Beyond T2 with three-electron density matrices: uracil (C₄H₄N₂O₂) with C3–H2 at 1.6 Å, (6e, 6o)

The model geometry is planar Cs, with these bond lengths in Å: C1–O1 1.21; C1–C2 1.45; C1–N2 1.40; C2–C3 1.34; C3–N1 1.36; C4–N1 1.38; C4–O2 1.20; C4–N2 1.37; C2–H1 1.08; C3–H2 1.08; N1–H3 1.01; N2–H4 1.01. Angles: N2–C1–C2 113°, O1–C1–C2 126°, C3–C2–C1 120°, C4–N2–C1 128°, O2–C4–N2 124°, H1–C2–C1 118°, H4–N2–C1 116°, H2–C3–C2 122°, H3–N1–C3 121°. From there C3–H2 is set to 1.6 Å, the pieces moving rigidly. H is the Coulomb Hamiltonian of 6 electrons in the 6 natural orbitals of a ¹A′ CASSCF/6-31G solution, with 26 inner orbitals (22 a′, 4 a″) kept full. This finite model is defined by its integrals in double precision, and its lower bounds say nothing about the continuum.

Orbitals (Cs labels; main atomic weights):
1 (a′): σ(C2–C3); C2 2p 39%, C3 2p 29%, C3 2s 20%
2 (a″): π(C2–C3); C2 2p 54%, C3 2p 41%
3 (a′): σ(C3–H2); H2 1s 46%, C3 2p 40%
4 (a′): σ*(C3–H2); H2 1s 53%, C3 2p 30%
5 (a″): π*(C2–C3); C3 2p 52%, C2 2p 39%
6 (a′): σ*(C2–C3); C2 2p 28%, C3 2p 27%, C2 2s 22%

The determinant Φ with occupations |222000⟩ lies at −412.1865 hartree. E is H's lowest singlet eigenvalue, in millihartree (mEh) from there, and −E will be called the correlation energy. How much of the gap that the two-electron conditions leave do the four three-electron conditions close, and which of them matter?

Energy bounds are rounded outwards (lower ones down, upper ones up). The gaps and percentages that follow come from the printed numbers.

⟨H⟩ is linear in the one- and two-electron density matrices (the moments), so its minimum under conditions that every state obeys is a lower bound, here certified in interval arithmetic. The minimizing moments are called the optimum. With annihilators a, occupations n = a†a and their total N, ⟨B†B⟩ ≥ 0 for any linear combination B of monomials aa (D), a†a† (Q) or a†a (G). For aaa (T1) or a†aa (T2), the three-electron terms cancel in ⟨B†B + BB†⟩ ≥ 0. The moments are spin-invariant, and obey the sum rules ⟨X(N − 6)⟩ = ⟨XS_z⟩ = 0 for X = 1 or a†a.

Full CI (95 ¹A′ functions) gives a state Ψ with the leading weights |222000⟩ 0.917, |220200⟩ 0.037, |202020⟩ 0.025, |112011⟩ 0.0083, |211110⟩ 0.0046, |022002⟩ 0.0028. Ψ proves E ≤ −94.6609 and is numerically exact, so a lower bound's gap to that is its own slack. With two-electron moments alone:
conditions | E ≥ | gap | gap over −E | seconds
DQG | −101.39 | 6.7291 | 7.1% | 0.08
DQG+T1 | −96.104 | 1.4431 | 1.5% | 0.1
DQG+T1+T2 | −94.918 | 0.2571 | 0.27% | 0.7

T1 and T2 each ask only that a sum of two squares be positive. With three-electron moments as further unknowns, each square can be held positive alone: ⟨B†B⟩ ≥ 0 for B of type aaa (D3) and a†a†a† (Q3), which add up to T1, and a†aa (E3) and a†a†a (F3), which add up to T2. The sum rules, now also with X = a†a†aa, tie the 20 electron triples to the 15 pairs. The unknowns grow from 204 to 1,579, and the new conditions are matrices of these sizes, by spatial symmetry.
operators | a′ | a″
D3, Q3, spin 1/2 | 36 | 34
D3, Q3, spin 3/2 | 8 | 12
E3, F3, spin 1/2 | 112 | 104
E3, F3, spin 3/2 | 44 | 46

Each line below adds some of them to DQG+T1+T2. An eigenvalue is the least value of a condition's mean square over B with coefficients of norm 1, and the last column has those below −10⁻⁵ of the conditions left out, at the optimum found. That optimum is uncertified. Its three-electron moments do not enter ⟨H⟩ and need not be unique, so one violated inequality can sometimes be mended at no cost, even where the whole condition cannot.
added | E ≥ | gap over −E | share of the DQG+T1+T2 gap closed | seconds | eigenvalues
D3 and Q3 | −94.917 | 0.27% | 0.4% | 3.3 | E3 −0.0021, F3 −0.0023
E3 | −94.6871 | 0.028% | 90% | 4.8 | Q3 −0.00014, F3 −0.00022
F3 | −94.6957 | 0.037% | 86% | 5.1 | D3 −0.00022, E3 −0.00033
E3 and F3 | −94.6659 | 0.0053% | 98% | 5.8 | –
all four | −94.6657 | 0.0051% | 98% | 6.4 | –

With D3 and Q3, the optimum violates F3, for example on orbitals 1 [σ(C2–C3)], 2 [π(C2–C3)], 4 [σ*(C3–H2)], 5 [π*(C2–C3)] and 6 [σ*(C2–C3)]. Take B₁ = a†₅↑a†₆↑a₆↓, B₂ = a†₄↑a†₅↑a₄↓ and B₃ = a†₁↑a†₂↑a₆↓.
rounded mean of | Ψ | optimum
B₁†B₁ = (1−n₅↑)(1−n₆↑)n₆↓ = n₆↓ − n₅↑n₆↓ − n₆↑n₆↓ + n₅↑n₆↑n₆↓ | 0.00167 | 0.00153
B₂†B₂ = (1−n₄↑)n₄↓(1−n₅↑) | 0.00057 | 0.00064
B₃†B₃ = (1−n₁↑)(1−n₂↑)n₆↓ | 0.00029 | 0.00011
B₁†B₂ = −(1−n₅↑)a†₄↑a†₆↓a₆↑a₄↓ | 0.00042 | 0.00048
B₁†B₃ = n₆↓a†₁↑a†₂↑a₆↑a₅↑ | 0.00058 | 0.00030
B₂†B₃ = a†₄↓a₅↑a₄↑a†₁↑a†₂↑a₆↓ = a†₁↑a†₂↑a†₄↓a₆↓a₅↑a₄↑ | 0.00000 | −0.00022
For B = B₁ − B₂ − 2B₃, the last column gives ⟨B†B⟩ = 0.00153 + 0.00064 + 4×0.00011 − 2×0.00048 − 4×0.00030 − 4×0.00022 = −0.00043, against 0.00024 in Ψ. T2 lets this pass, because the optimum's ⟨BB†⟩ is about 3.7, which makes up for it. Imposing this 3×3 block alone gains next to nothing.

The optima can be compared with Ψ. In this selection, n with no arrow counts both spins, and S is an orbital's spin.
rounded mean of | Ψ | all four | DQG+T1+T2 | DQG
n₁ | 1.982 | 1.982 | 1.982 | 1.979
n₂ | 1.932 | 1.932 | 1.931 | 1.921
n₃ | 1.916 | 1.916 | 1.915 | 1.912
n₄ | 0.085 | 0.085 | 0.085 | 0.089
n₅ | 0.068 | 0.068 | 0.069 | 0.077
n₆ | 0.018 | 0.018 | 0.018 | 0.020
a†₄↑a†₄↓a₃↓a₃↑ | −0.192 | −0.192 | −0.192 | −0.198
a†₅↑a†₅↓a₂↓a₂↑ | −0.158 | −0.158 | −0.159 | −0.167
a†₆↑a†₆↓a₁↓a₁↑ | −0.056 | −0.056 | −0.056 | −0.062
S₂·S₅ | −0.006 | −0.006 | −0.006 | −0.005
S₁·S₆ | −0.006 | −0.006 | −0.005 | −0.006

So −94.6657 ≤ E ≤ −94.6609. The three-electron conditions divide the gap by about 0.2571/0.0048 = 54, for 9.1 times the run time.